A ring of 21 squares around 1/6 of a flux quantum

· A B C D · ·
E F G H I · ·
J K ○ L M N O
P Q R S T U ·

A flux f = 1/6 threads the hole ○, and the lettered unit squares are field-free, with Neumann walls. Bound the lowest eigenvalue λ₁ of the continuum magnetic Laplacian.

Bounds, including those on the difference between two levels, are rounded outwards (lower ones down, upper ones up). Gaps and that difference come from the printed bounds.

For an upper bound, let ψ have constant modulus, and let its phase change only across the strips from the hole to the outside: R of length 1; BG and JK of length 2; LMNO of length 4. They add like resistors, to Σ1/length = 9/4, so λ₁ ≤ (π/3)²/(21×9/4) ≤ 0.0233.

From below, split ψ into its means on the squares and a remainder, which costs at least π². That gives 1/λ₁ ≤ 1/a + 1/π², where a is the lowest level of the squares' graph Laplacian, with the phase π/3 on QR. Less 0.0088, that matrix has these Gaussian pivots:

square | neighbours | diagonal | pivot
A | B F | 1.9912 | 1.991
B | A C G | 2.9912 | 2.489
C | B D H | 2.9912 | 2.589
D | C I | 1.9912 | 1.605
E | F J | 1.9912 | 1.991
F | A E G K | 3.9912 | 2.866
G | B F H | 2.9912 | 1.975
H | C G I L | 3.9912 | 2.737
I | D H M | 2.9912 | 1.728
J | E K P | 2.9912 | 2.363
K | F J Q | 2.9912 | 1.832
L | H M S | 2.9912 | 2.466
M | I L N T | 3.9912 | 2.720
N | M O U | 2.9912 | 2.624
O | N | 0.9912 | 0.610
P | J Q | 1.9912 | 1.406
Q | K P R | 2.9912 | 1.230
R | Q S | 1.9912 | 1.178
S | L R T | 2.9912 | 1.487
T | M S U | 2.9912 | 1.387
U | N T | 1.9912 | 7.9×10⁻⁵

All 21 are positive, so a > 0.0088 and λ₁ ≥ 0.00879. On Crouzeix–Raviart triangles of diameter h:

h | edges | Liu's bound | linear Ritz | gap/Ritz | time
1 | 139 | 0.0094 | 0.0120 | 22% | 20 ms
1/2 | 530 | 0.01013 | 0.01113 | 9.0% | 30 ms
1/4 | 2068 | 0.01041 | 0.01082 | 3.8% | 60 ms
1/8 | 8168 | 0.01053 | 0.01070 | 1.6% | 0.3 s

Given Liu's bound on a higher level, Lehmann–Goerisch with quartic elements encloses two.

f | graph bound | given | λ₁ | λ₂ | strips' bound
1/16 | 0.00124 | λ₃ ≥ 0.461 | 0.001515 to 0.001516 | 0.2277 to 0.2278 | π²/3024 ≤ 0.00327
1/8 | 0.00497 | λ₃ ≥ 0.462 | 0.006016 to 0.006018 | 0.2191 to 0.2192 | π²/756 ≤ 0.0131
1/6 | 0.00879 | λ₃ ≥ 0.462 | 0.01061 to 0.01062 | 0.2106 to 0.2107 | 4π²/1701 ≤ 0.0233
1/4 | 0.0192 | λ₃ ≥ 0.463 | 0.02327 to 0.02328 | 0.1891 to 0.1892 | π²/189 ≤ 0.0523
3/8 | 0.0402 | λ₃ ≥ 0.464 | 0.04831 to 0.04832 | 0.1523 to 0.1525 | π²/84 ≤ 0.118
7/16 | 0.0503 | λ₃ ≥ 0.464 | 0.06014 to 0.06015 | 0.1371 to 0.1372 | 7π²/432 ≤ 0.160
1/2 | 0.0549 | λ₃ ≥ 0.464 | 0.06553 to 0.06554 | 0.1306 to 0.1307 | 4π²/189 ≤ 0.209

At f = 1/2 they avoid crossing by 0.0650 to 0.0652, and the lower quartic state has these probabilities, in percent and uncertified:

  · 4.5 5.5 6.6 7.3   ·   ·
2.5 3.2 4.9 6.2 7.2   ·   ·
1.5 1.3   ○ 5.3 6.8 8.3 9.3
0.8 0.2 0.7 3.7 6.3 7.9   ·